A particle in a convex hexagon

The vertices are A(0, 0), B(5, 1), C(5, 4), D(4, 5), E(2, 5) and F(1, 4). Bound the lowest eigenvalue λ of the continuum −∇² with hard walls.

Bounds are rounded outwards (lower ones down, upper ones up), and mean energies are rounded up. Gaps and errors come from the printed bounds.

Each side has a linear function d that vanishes on it, and a point's distance from it is d/|∇d|.

side | function | length | value at (3, 3) | length/distance
AB | d₁ = 5y − x | √26 | 12 | 13/6
BC | d₂ = 5 − x | 3 | 2 | 3/2
CD | d₃ = 9 − x − y | √2 | 3 | 2/3
DE | d₄ = 5 − y | 2 | 2 | 1
EF | d₅ = x + 3 − y | √2 | 3 | 2/3
FA | d₆ = 4x − y | √17 | 9 | 17/9

The area is S = 18.5, the perimeter P = 17.0506, and the last column adds up to Q = 7.8889. As d₁ + 19d₂ + 5d₆ = 95, the inradius is R ≤ 95/(√26 + 19 + 5√17) ≤ 2.125. With j = 2.4048255… the first zero of J₀, the classical inequalities for convex regions give:

name | inequality | bound
Hersch | λ ≥ (π/2R)² | 0.5464
Makai | λ ≥ (πP/4S)² | 0.5239
Faber–Krahn | λ ≥ πj²/S | 0.9820
Pólya–Szegő | λ ≤ j²Q/2S | 1.234
Pólya | λ ≤ (πP/2S)² | 2.096

Next, |∇ψ|² = (∂yψ)² + (∂xψ)². The longest chords in these directions are (23/5)×(0, 1) (between E and (2, 2/5)) and (19/4)×(1, 0) (between B and (1/4, 1)). On a chord t×v, the squared derivative along v costs at least π²/t², so λ ≥ π²(25/529 + 16/361) ≥ 0.9038.

Barta's bound is the infimum of −∇²φ/φ for a positive φ. With φ = d₁^0.9 d₂^0.7 d₃^0.3 d₄^0.8 d₆ that ratio is

2.34/d₁² + 0.21/d₂² + 0.42/d₃² + 0.16/d₄² − 1.26/(d₁d₂) + 2.16/(d₁d₃) + 7.2/(d₁d₄) + 16.2/(d₁d₆) − 0.42/(d₂d₃) + 5.6/(d₂d₆) − 0.48/(d₃d₄) + 1.8/(d₃d₆) − 1.6/(d₄d₆).

Exact Bernstein coefficients on 16 triangles show it to be at least 0.747. At (2.9, 3.2), where d = (13.1, 2.1, 2.9, 1.8, 2.7, 8.4), it is 0.7488. This bound is below Faber–Krahn's.

Crouzeix–Raviart elements prove λ₂ ≥ 2.43, so Temple's bound is mean − variance/(2.43 − mean). The trial states are d₁d₂d₃d₄d₅d₆ times a polynomial. The mean energy and variance below belong to the polynomial that is best for Temple, and Rayleigh's upper bound has its own.

degree | terms | mean | variance | Temple | Rayleigh | gap/Rayleigh | time
0 | 1 | 1.642 | 2.64 | no bound | 1.642 | – | 5 ms
1 | 3 | 1.235 | 0.392 | 0.906 | 1.194 | 24% | 5 ms
2 | 6 | 1.2231 | 0.381 | 0.907 | 1.124 | 19% | 8 ms
4 | 15 | 1.358 | 0.404 | 0.981 | 1.087 | 9.8% | 10 ms
6 | 28 | 1.357 | 0.380 | 1.002 | 1.078 | 7.1% | 20 ms
8 | 45 | 1.346 | 0.360 | 1.013 | 1.0746 | 5.7% | 30 ms

Lehmann–Goerisch with 701 quintic finite-element functions gives 1.072922 ≤ λ ≤ 1.072926. Measured from the latter, Temple's error at degree 8 is about 36 times Rayleigh's. At F, with 149.0°, ψ grows as r^1.21, but these polynomials as r².